An organic radical with 8 nuclei, in a field

An electron spin 1/2 has H = 200 Sᶻ + Σ A S·I (model values, MHz) with 1 × ¹⁴N (I = 1, A = 30), 6 × ¹H (I = 1/2, A = 15) and 1 × ²H (I = 1, A = 5). Bound the lowest energy E at M = Sᶻ + Σ Iᶻ = −5/2, 1/2 and 5/2.

Bounds are rounded outwards (lower ones down, upper ones up), and the pieces' minima and the coefficients in Hψ/ψ are rounded down. Gains and percentages come from the printed bounds.

A star of bonds has no sign problem, so by Perron–Frobenius each group's total spin K is maximal in the lowest state, K = (1, 3, 1). Give each a piece A S·K + βSᶻ − μm, with m = Sᶻ + Kᶻ. These sum to H − μM if Σβ = 200 + 2μ, and then E ≥ μM + the sum of their minima. Their lower Breit–Rabi levels are −A/4 − μm − ½√(A²(K+½)² + 2Aβm + β²), or AK/2 ± β/2 − μm in the stretched states m = ±(K+½). With μ = 0, β = (110, 72, 18) gives E ≥ −73.502 − 61.500 − 12.093 = −147.095 at every M.

Barta's bound is E ≥ min Hψ/ψ for any ψ > 0, with the off-diagonal elements made negative. View a group as 2K qubits with n up, and take ψ = Π zⁿ. To the diagonal energy, flip-flops add −Σ|A|z(2K − n)/2 with the electron up, and −Σ|A|n/(2z) with it down.

M = −5/2. The basis state Sᶻ = −1/2, Kᶻ = (1, −2, −1) gives E ≤ −(200 + 30×1 − 15×2 − 5×1)/2 = −97.5. With μ = −9.1 the minima are:
  A = 30, β = 70, at m = 1/2: −7.5 + 4.55 − ½√(45² + 2100 + 70²) ≥ −50.450
  A = 15, β = 114, at m = −5/2: −3.75 − 22.75 − ½√(52.5² − 8550 + 114²) ≥ −68.934
  A = 5, β = −2.2, at m = −3/2 (stretched): 2.5 + 1.1 − 13.65 ≥ −10.050
So E ≥ −50.450 − 68.934 − 10.050 + 22.75 = −106.684. With z = (3.6, 1.5, 1), Hψ/ψ is at least:
  electron up, Σn = 2: −120.5 + 69n₁ + 18.75n₂ + 5n₃, least at (0, 0, 2): −110.5
  electron down, Σn = 3: −60 − 19.167n₁ − 12.5n₂ − 5n₃, least at (2, 1, 0): −110.834
So E ≥ −110.834 by Barta. Diagonalizing 14 states certifies [−102.838, −102.837], with ⟨Kᶻ⟩ ≈ (0.82, −1.86, −0.99).

M = 1/2. The basis state Sᶻ = −1/2, Kᶻ = (1, 1, −1) gives E ≤ −(200 + 30×1 + 15×1 − 5×1)/2 = −120. With μ = −6 the minima are:
  A = 30, β = 84, at m = 1/2: −7.5 + 3 − ½√(45² + 2520 + 84²) ≥ −58.354
  A = 15, β = 101, at m = 1/2: −3.75 + 3 − ½√(52.5² + 1515 + 101²) ≥ −60.901
  A = 5, β = 3, at m = −3/2 (stretched): 2.5 − 1.5 − 9 ≥ −8.000
So E ≥ −58.354 − 60.901 − 8.000 − 3 = −130.255. With z = (3.96, 4.57, 1), Hψ/ψ is at least:
  electron up, Σn = 5: −269.45 + 74.4n₁ + 41.775n₂ + 5n₃, least at (0, 3, 2): −134.125
  electron down, Σn = 6: −60 − 18.788n₁ − 9.142n₂ − 5n₃, least at (2, 4, 0): −134.144
So E ≥ −134.144 by Barta. Diagonalizing 18 states certifies [−125.4240, −125.4239], with ⟨Kᶻ⟩ ≈ (0.92, 1.05, −0.99).

M = 5/2. The basis state Sᶻ = −1/2, Kᶻ = (1, 3, −1) gives E ≤ −(200 + 30×1 + 15×3 − 5×1)/2 = −135. With μ = −5 the minima are:
  A = 30, β = 108, at m = 1/2: −7.5 + 2.5 − ½√(45² + 3240 + 108²) ≥ −70.056
  A = 15, β = 77, at m = 5/2: −3.75 + 12.5 − ½√(52.5² + 5775 + 77²) ≥ −51.376
  A = 5, β = 5, at m = −3/2 (stretched): 2.5 − 2.5 − 7.5 ≥ −7.500
So E ≥ −70.056 − 51.376 − 7.500 − 12.5 = −141.432. With z = (5.32, 11.6, 1), Hψ/ψ is at least:
  electron up, Σn = 7: −626.6 + 94.8n₁ + 94.5n₂ + 5n₃, least at (0, 5, 2): −144.1
  electron down, Σn = 8: −60 − 17.82n₁ − 8.147n₂ − 5n₃, least at (2, 6, 0): −144.522
So E ≥ −144.522 by Barta. Diagonalizing 14 states certifies [−138.0424, −138.0423], with ⟨Kᶻ⟩ ≈ (0.99, 2.99, −0.99).

Each bound's distance from the upper end of E's enclosure, relative to that end's gain below the basis state. The last two bounds optimize a log ψ that is quadratic in the n's:
M | gain | pieces | Barta | quadratic, lower | quadratic, upper
−5/2 | 5.337 | 72% | 150% | −103.57 (14%) | −102.814 (0.43%)
1/2 | 5.4239 | 89% | 161% | −125.86 (8.0%) | −125.4186 (0.098%)
5/2 | 3.0423 | 111% | 213% | −138.0429 (0.020%) | −138.0422 (<0.01%)